Proving Temple's hypothesis for ¹Σ⁺, ³Σ⁺ and ³Π in LiH₂³⁺ (line with spacings R and 3R/2, R = 1.25 bohr)

Two electrons move in the continuum around fixed nuclei: Li, H(1) and H(2) lie on a line in that order, with spacings R and 3R/2, where R = 1.25. In atomic units Ĥ = h₁ + h₂ + 1/r₁₂, with h = −∇²/2 − 3/r_Li − 1/r_H(1) − 1/r_H(2). Energies omit the nuclear repulsion, 3/1.25 + 1/1.875 + 3/3.125 ≈ 3.893. The point group is C∞v, of whose rotations about the z axis only multiples of 45° are used to sort the states. In each of the sectors ¹Σ⁺ (totally symmetric), ³Σ⁺ and ³Π (transforming like x), the levels are E₀ ≤ E₁ ≤ …, with each multiplet counted once. How much repulsion must a bound on E₁ keep for Temple's inequality to bound E₀?

Bounds are rounded outwards (lower ones and ρ down, upper ones up). Gaps and widths come from the printed numbers, and the gaps are rounded up.

For a normalized ψ of K symmetrized correlated Gaussians, λ = ⟨Ĥ⟩ is an upper bound and r = (Ĥ − λ)ψ is the residual. If λ < ρ ≤ E₁, then (Ĥ − E₀)(Ĥ − ρ) ≥ 0, which gives Temple's E₀ ≥ λ − ‖r‖²/(ρ − λ). Even with half its kinetic energy, h is certified to stay above −11. So with T the electrons' kinetic energy and any s > 0, Ĥ + c ≥ (T + s)/2 for c = 22 + s/2. Dividing the product by Ĥ + c discounts the residual's short wavelengths, and gives the weighted bound E₀ ≥ λ − μ(ρ + c)/(ρ − λ) for a certified μ ≥ 2⟨r|(T + s)⁻¹|r⟩. Both norms are rounded up far enough to cover the rounding of λ.

The states of h below −0.56 are counted by the eigenvalues above 1 of its Birman–Schwinger kernel. Expanding that in 1950 Sturmians, with a bound on the rest, shows that eigenvalue number 32 is at most 0.981, so there are only 31: 11×σ + 6×π + 3×δ + φ. Gaussian orbitals |i⟩ approximate those, and 5×σ + 2×π + δ more, marked °, allow for correlation. Bounds on their residuals prove h ≥ Σ eᵢ|i⟩⟨i| − 0.56(1 − P), where P projects on all 42. These are the main ones used below, with their radius about the centre of charge, their mean inverse distance from each kind of centre (which shows where they sit) and their e:

orbital | √⟨r²⟩ | ⟨1/r_Li⟩ | ⟨1/r_H(1)⟩ | ⟨1/r_H(2)⟩ | e
1σ | 1.01 | 2.98 | 0.84 | 0.33 | −5.640
2σ | 1.20 | 0.88 | 1.43 | 0.54 | −2.774
1π | 1.67 | 0.82 | 0.67 | 0.34 | −2.055
3σ | 2.28 | 0.64 | 0.58 | 0.66 | −1.860
4σ | 2.3 | 0.66 | 0.52 | 0.73 | −1.768
2π | 2.5 | 0.47 | 0.50 | 0.45 | −1.306
5σ | 2.8 | 0.47 | 0.57 | 0.33 | −1.257
3π | 3.5 | 0.41 | 0.37 | 0.25 | −1.042
6σ | 3.4 | 0.43 | 0.45 | 0.50 | −0.964
4π | 3.7 | 0.33 | 0.33 | 0.37 | −0.831
5π | 4.8 | 0.28 | 0.29 | 0.26 | −0.741
10σ | 6.0 | 0.25 | 0.26 | 0.28 | −0.600
7π° | 2.3 | 1.16 | 0.78 | 0.35 | −0.289
14σ° | 2.5 | 1.25 | 1.01 | 0.47 | −0.067
15σ° | 2.8 | 1.25 | 0.79 | 0.33 | 0.085

Without repulsion a configuration has its bare energy, the sum of its e. A state with an electron outside P is only known to lie above −5.640 − 0.56 = −6.200, a ceiling on every bound from these orbitals. Bazley's projection restores part of the repulsion: by Cauchy–Schwarz, 1/r₁₂ is at least the operator that is (Q r₁₂ Q)⁻¹ on a set Q of configurations and 0 elsewhere, so that replacement lowers every level. A bound is set either by an eigenvalue of the matrix inside Q or by something left outside. Q starts from the lowest two configurations. Each later step adds the lowest one outside if that holds the bound down, and otherwise the one that gains most at that step. The first few give a certificate: with their bare energies D on a diagonal and a rounded matrix M ≥ Q r₁₂ Q, completing squares in D + M⁻¹ − x leaves as many negative ones as there are eigenvalues below x. That is done with the exact M⁻¹ and shown rounded, without terms under 0.0005, and rounding M and x can leave it a little below the table's row for the same configurations. The conclusions use each table's last row, and not these short certificates. Each table also shows how far below λ the two bounds on E₀ fall with that ρ, rounded up.

¹Σ⁺ has 16·17/2 (σ⊗σ) + 8·9/2 (π⊗π) + 4·5/2 (δ⊗δ) + 1·2/2 (φ⊗φ) = 183 configurations. With K = 256 (54 s), λ = −9.57262243, ‖r‖² = 0.305, s = 5, c = 24.5 and μ = 4.90×10⁻⁷.

added to Q | its bare energy | ρ set by | ρ | ρ − λ | Temple gap | weighted gap
nothing |  | 1σ 2σ | −8.414 | 1.15862243 | 0.264 | 0.00000681
(1σ)² | −5.640 − 5.640 = −11.280 | 1σ 2σ | −8.414 | 1.15862243 | 0.264 | 0.00000681
1σ 2σ | −5.640 − 2.774 = −8.414 | Q's matrix | −7.743 | 1.82962243 | 0.167 | 0.00000449
1σ 3σ | −5.640 − 1.860 = −7.500 | Q's matrix | −7.732 | 1.84062243 | 0.166 | 0.00000447
1σ 4σ | −5.640 − 1.768 = −7.408 | Q's matrix | −7.724 | 1.84862243 | 0.165 | 0.00000445
1σ 6σ | −5.640 − 0.964 = −6.604 | Q's matrix | −7.717 | 1.85562243 | 0.165 | 0.00000444
1σ 14σ° | −5.640 − 0.067 = −5.707 | Q's matrix | −7.710 | 1.86262243 | 0.164 | 0.00000442
all 183 |  | Q's matrix | −7.659 | 1.91362243 | 0.160 | 0.00000432

Dropping the repulsion already gives ρ > λ. For the first three, with x = −7.733:

rows of M | rows of M⁻¹, to four decimals | diagonal of D + M⁻¹ − x
0.736  −0.153  0.099 | 1.3903  0.1278  −0.0371 | −2.1567
−0.153  1.541  −0.425 | 0.1278  0.6965  0.1263 | 0.0155
0.099  −0.425  2.243 | −0.0371  0.1263  0.4714 | 0.7044

The quadratic form is about −2.157(v₁ − 0.059v₂ + 0.017v₃)² + 0.705(v₃ + 0.176v₂)² + 0.0012v₂². Outside Q nothing is below 1σ 4σ at −7.408, so E₁ ≥ −7.733, against the table's −7.732.

³Σ⁺ has 16·15/2 (σ⊗σ) + 8·7/2 (π⊗π) + 4·3/2 (δ⊗δ) = 154 configurations. With K = 256 (49 s), λ = −7.745864, ‖r‖² = 0.331, s = 5, c = 24.5 and μ = 5.65×10⁻⁶.

added to Q | its bare energy | ρ set by | ρ | ρ − λ | Temple gap | weighted gap
nothing |  | 1σ 3σ | −7.500 | 0.245864 | 1.35 | 0.000391
1σ 2σ | −5.640 − 2.774 = −8.414 | 1σ 3σ | −7.500 | 0.245864 | 1.35 | 0.000391
1σ 3σ | −5.640 − 1.860 = −7.500 | 1σ 4σ | −7.408 | 0.337864 | 0.980 | 0.000286
1σ 4σ | −5.640 − 1.768 = −7.408 | Q's matrix | −7.080 | 0.665864 | 0.498 | 0.000148
1σ 6σ | −5.640 − 0.964 = −6.604 | Q's matrix | −7.067 | 0.678864 | 0.488 | 0.000146
1σ 10σ | −5.640 − 0.600 = −6.240 | Q's matrix | −7.064 | 0.681864 | 0.486 | 0.000145
1σ 15σ° | −5.640 + 0.085 = −5.555 | Q's matrix | −7.061 | 0.684864 | 0.484 | 0.000144
all 154 |  | Q's matrix | −7.038 | 0.707864 | 0.468 | 0.000140

Dropping the repulsion already gives ρ > λ. For the first three, with x = −7.081:

rows of M | rows of M⁻¹, to four decimals | diagonal of D + M⁻¹ − x
1.651  −0.369  0.274 | 0.6345  0.0903  −0.0522 | −0.6985
−0.369  2.296  −0.515 | 0.0903  0.4700  0.0890 | 0.0510
0.274  −0.515  2.441 | −0.0522  0.0890  0.4343 | 0.1073

The quadratic form is about −0.698(v₁ − 0.129v₂ + 0.075v₃)² + 0.111(v₃ + 0.740v₂)² + 0.0018v₂². Outside Q nothing is below 1σ 5σ at −6.897, so E₁ ≥ −7.081, against the table's −7.080.

³Π has 16·8 (σ⊗π) + 8·4 (π⊗δ) + 4·1 (δ⊗φ) = 164 configurations. With K = 256 (75 s), λ = −7.017681, ‖r‖² = 0.401, s = 5, c = 24.5 and μ = 1.20×10⁻⁵. This ψ also reaches ³Φ, which Bazley's bound puts above −6.200.

added to Q | its bare energy | ρ set by | ρ | ρ − λ | Temple gap | weighted gap
nothing |  | 1σ 2π | −6.946 | 0.071681 | 5.60 | 0.002939
1σ 1π | −5.640 − 2.055 = −7.695 | 1σ 2π | −6.946 | 0.071681 | 5.60 | 0.002939
1σ 2π | −5.640 − 1.306 = −6.946 | 1σ 3π | −6.682 | 0.335681 | 1.20 | 0.000637
1σ 3π | −5.640 − 1.042 = −6.682 | Q's matrix | −6.559 | 0.458681 | 0.875 | 0.000470
1σ 7π° | −5.640 − 0.289 = −5.929 | Q's matrix | −6.553 | 0.464681 | 0.863 | 0.000464
1σ 5π | −5.640 − 0.741 = −6.381 | Q's matrix | −6.546 | 0.471681 | 0.851 | 0.000457
1σ 4π | −5.640 − 0.831 = −6.471 | Q's matrix | −6.543 | 0.474681 | 0.845 | 0.000454
all 164 |  | Q's matrix | −6.534 | 0.483681 | 0.830 | 0.000446

Dropping the repulsion already gives ρ > λ. For the first three, with x = −6.559:

rows of M | rows of M⁻¹, to four decimals | diagonal of D + M⁻¹ − x
1.629  −0.295  −0.384 | 0.6421  0.0633  0.0713 | −0.4939
−0.295  2.693  0.266 | 0.0633  0.3806  −0.0239 | −0.0064
−0.384  0.266  3.224 | 0.0713  −0.0239  0.3206 | 0.1976

The quadratic form is about −0.494(v₁ − 0.128v₂ − 0.144v₃)² + 0.208(v₃ − 0.071v₂)² + 0.0007v₂². Outside Q nothing is below 1σ 4π at −6.471, so E₁ ≥ −6.559.

Below, E₀ is enclosed by λ and the smallest gap. Separate Ritz calculations bound E₁ from above. The width of E₀'s enclosure is given relative to the ionization energy (the ion's ground energy, from a separate trial function, less this level's upper bound: −5.637 + 9.572 = 3.935 for ¹Σ⁺, −5.637 + 7.745 = 2.108 for ³Σ⁺, −5.637 + 7.017 = 1.380 for ³Π).

sector | leading configurations of E₀ → E₁ (uncertified) | E₀ | width | E₁ | E₁ − E₀
¹Σ⁺ | (1σ)² (96%) → 1σ 2σ (87%) | [−9.57262675, −9.57262243] | 0.00011% | [−7.659, −7.628] | [1.913, 1.945]
³Σ⁺ | 1σ 2σ (95%) → 1σ 3σ (56%) | [−7.746004, −7.745864] | 0.0066% | [−7.038, −7.027] | [0.707, 0.720]
³Π | 1σ 1π (93%) → 1σ 2π (87%) | [−7.018127, −7.017681] | 0.032% | [−6.534, −6.520] | [0.483, 0.499]

The second Ritz value of ψ's Gaussians, −7.623 in ¹Σ⁺, is above E₁ and would be a false ρ. The lowest triplet is ³Σ⁺, as the same methods give ³Π ≥ −7.018127, ³Δ ≥ −6.391 and at least −6.200 in every other sector.